Bounds from concavity in the Hubbard model on the chain of linked pentagons at n = 1

Spin-½ electrons move on an infinite one-dimensional lattice with sites A, B, C, D and E in each cell. Each cell's bonds, with the far end's cell offset in brackets, are of four types:
  α (in pentagons): A–B, C–D, with t = 1
  β (in pentagons): A–E, D–E, with t = 1
  γ (in pentagons): B–C, with t = 1
  δ (links): D–A(1), with t = 1.5
Coordination numbers are 3 for A and D, and 2 for B, C and E.

  H = −Σ_bonds t T_ij + Σ_sites U d_i,

with T_ij = Σ_σ (c†_iσ c_jσ + h.c.), n_i = n_i↑ + n_i↓ and d_i = n_i↑ n_i↓. Here U = 16. There is n = 1 electron per site, and e is the ground-state energy per site. Let x = 1.5 be the hopping on the δ bonds. What do energy bounds at other values of x prove about w = ⟨∂H/∂x⟩ per site, in any ground state at x = 1.5?

Bounds on e and w are rounded outwards (lower ones down, upper ones up). Gaps come from the printed numbers.

Here w = −0.2⟨T_ij on δ bonds⟩, averaged over equivalent terms. The ground state at x = 1.5 is a trial state at any other x, so e(x) ≤ e(1.5) + (x − 1.5)w. A lower bound at a larger x therefore limits w from below, and one at a smaller x from above.

Lower bounds come from Anderson's argument. In a symmetry-averaged state equivalent terms have equal means, so one cell of H − μ Σ n_i has the same mean as any cluster operator h with the same total coefficient for each type of term. That mean is at least the lowest level of h over all particle numbers, or the sum of these if several clusters share h. The equivalent sites are A ~ D and B ~ C. The coefficients are optimized on the sites C0 D0 E0 A1 (I) and A0 B0 C0 D0 (II), and then on D0 A1 B1 C1 D1 E1 A2, in 0.8 s a point. Sites are named by position, so B1 is site B of cell 1. Upper bounds are from matrix-product states of bond dimension up to 56. The gap between the two is given relative to the energy that the upper bound gains over uncorrelated sites, filled at random so as to minimize just the on-site terms. These have energy 0.

At x = 1.5, with sites numbered from 1 as listed, the coefficients on four sites, at μ = 7.99, round to
  h on I = −1.15 T_12 − 2 T_23 − 1.5 T_24 + 32.13 d_2 − 0.3 d_4 + 3.41 d_1 + 16 d_3 − 16.06 n_2 + 0.15 n_4 − 1.71 n_1 − 7.99 n_3.
  h on II = −0.85(T_12 + T_34)/2 − T_23 + 0.17(d_1 + d_4)/2 + 28.59(d_2 + d_3)/2 − 0.07(n_1 + n_4)/2 − 14.27(n_2 + n_3)/2.
With 0, 1, 2, … electrons the lowest levels are about 0.00, −16.74, −24.95, −26.685, −26.683, −26.685, −24.96, −16.73, 0.02 on I; 0.00, −8.16, −14.60, −14.65, −14.706, −14.64, −14.57, −8.10, 0.08 on II. The proved minima give e ≥ [−26.6846 − 14.7063 + 7.99 × 5]/5 ≥ −0.2882. A separate certificate, not shown, has less rounded coefficients, and its own minima over all particle numbers give −0.2879.

At x = 3, the coefficients on four sites, at μ = 8, round to
  h on I = −1.17 T_12 − 2 T_23 − 3 T_24 + 28.8 d_2 + 3.14 d_4 + 2.69 d_1 + 16 d_3 − 14.4 n_2 − 1.57 n_4 − 1.34 n_1 − 8 n_3.
  h on II = −0.83(T_12 + T_34)/2 − T_23 + 0.06(d_1 + d_4)/2 + 29.31(d_2 + d_3)/2 − 0.03(n_1 + n_4)/2 − 14.66(n_2 + n_3)/2.
The levels are about 0.00, −15.66, −23.95, −26.52, −27.741, −26.51, −23.94, −15.65, 0.01 on I; 0.00, −8.35, −14.98, −15.010, −15.045, −15.010, −14.98, −8.36, −0.01 on II. The proved minima give e ≥ [−27.7406 − 15.0453 + 8 × 5]/5 ≥ −0.5572.

The table's other lower bounds, including all those on 7 sites, come from separate certificates that are not shown. Unless stated otherwise, what follows uses the better lower bound in each row.
x | lower bound, 4 sites | lower bound, 7 sites | upper bound | gap
0 | −0.2214 | −0.1538 | – | –
0.375 | −0.2250 | −0.1582 | – | –
0.75 | −0.2357 | −0.1724 | −0.1688 | 2.1%
1.125 | −0.2552 | −0.1977 | – | –
1.5 | −0.2879 | −0.2362 | −0.2289 | 3.2%
2.25 | −0.3992 | −0.3534 | – | –
3 | −0.5572 | −0.5142 | −0.5049 | 1.8%
4.5 | −0.9588 | −0.9210 | – | –
6 | −1.4287 | −1.3961 | – | –

The chords from x = 1.5 are:
  to 0: w ≤ (−0.2289 + 0.1538)/1.5 ≤ −0.050
  to 0.375: w ≤ (−0.2289 + 0.1582)/1.125 ≤ −0.062
  to 0.75: w ≤ (−0.2289 + 0.1724)/0.75 ≤ −0.075
  to 1.125: w ≤ (−0.2289 + 0.1977)/0.375 ≤ −0.083
  to 2.25: w ≥ (−0.3534 + 0.2289)/0.75 ≥ −0.166
  to 3: w ≥ (−0.5142 + 0.2289)/1.5 ≥ −0.191
  to 4.5: w ≥ (−0.9210 + 0.2289)/3 ≥ −0.231
  to 6: w ≥ (−1.3961 + 0.2289)/4.5 ≥ −0.260
So −0.166 ≤ w ≤ −0.083, from x = 2.25 and 1.125. The trial state has −0.119 (uncertified). With four sites the range is −0.219 to −0.005.

At x = 0.75 the best chords go to 1.125 and 0.375: w ≥ (−0.1977 + 0.1688)/0.375 ≥ −0.078 and w ≤ (−0.1688 + 0.1582)/0.375 ≤ −0.028, against −0.045 in the trial state.
At x = 3 the best chords go to 4.5 and 2.25: w ≥ (−0.9210 + 0.5049)/1.5 ≥ −0.278 and w ≤ (−0.5049 + 0.3534)/0.75 ≤ −0.202, against −0.236 in the trial state.
Thus w falls by at least 0.124 from x = 0.75 to 3. Concavity also fills in the table: e(1.875) is at least the average of −0.2362 and −0.3534, so at least −0.2948, and at most −0.2289 + 0.375 × (−0.083) ≤ −0.2600.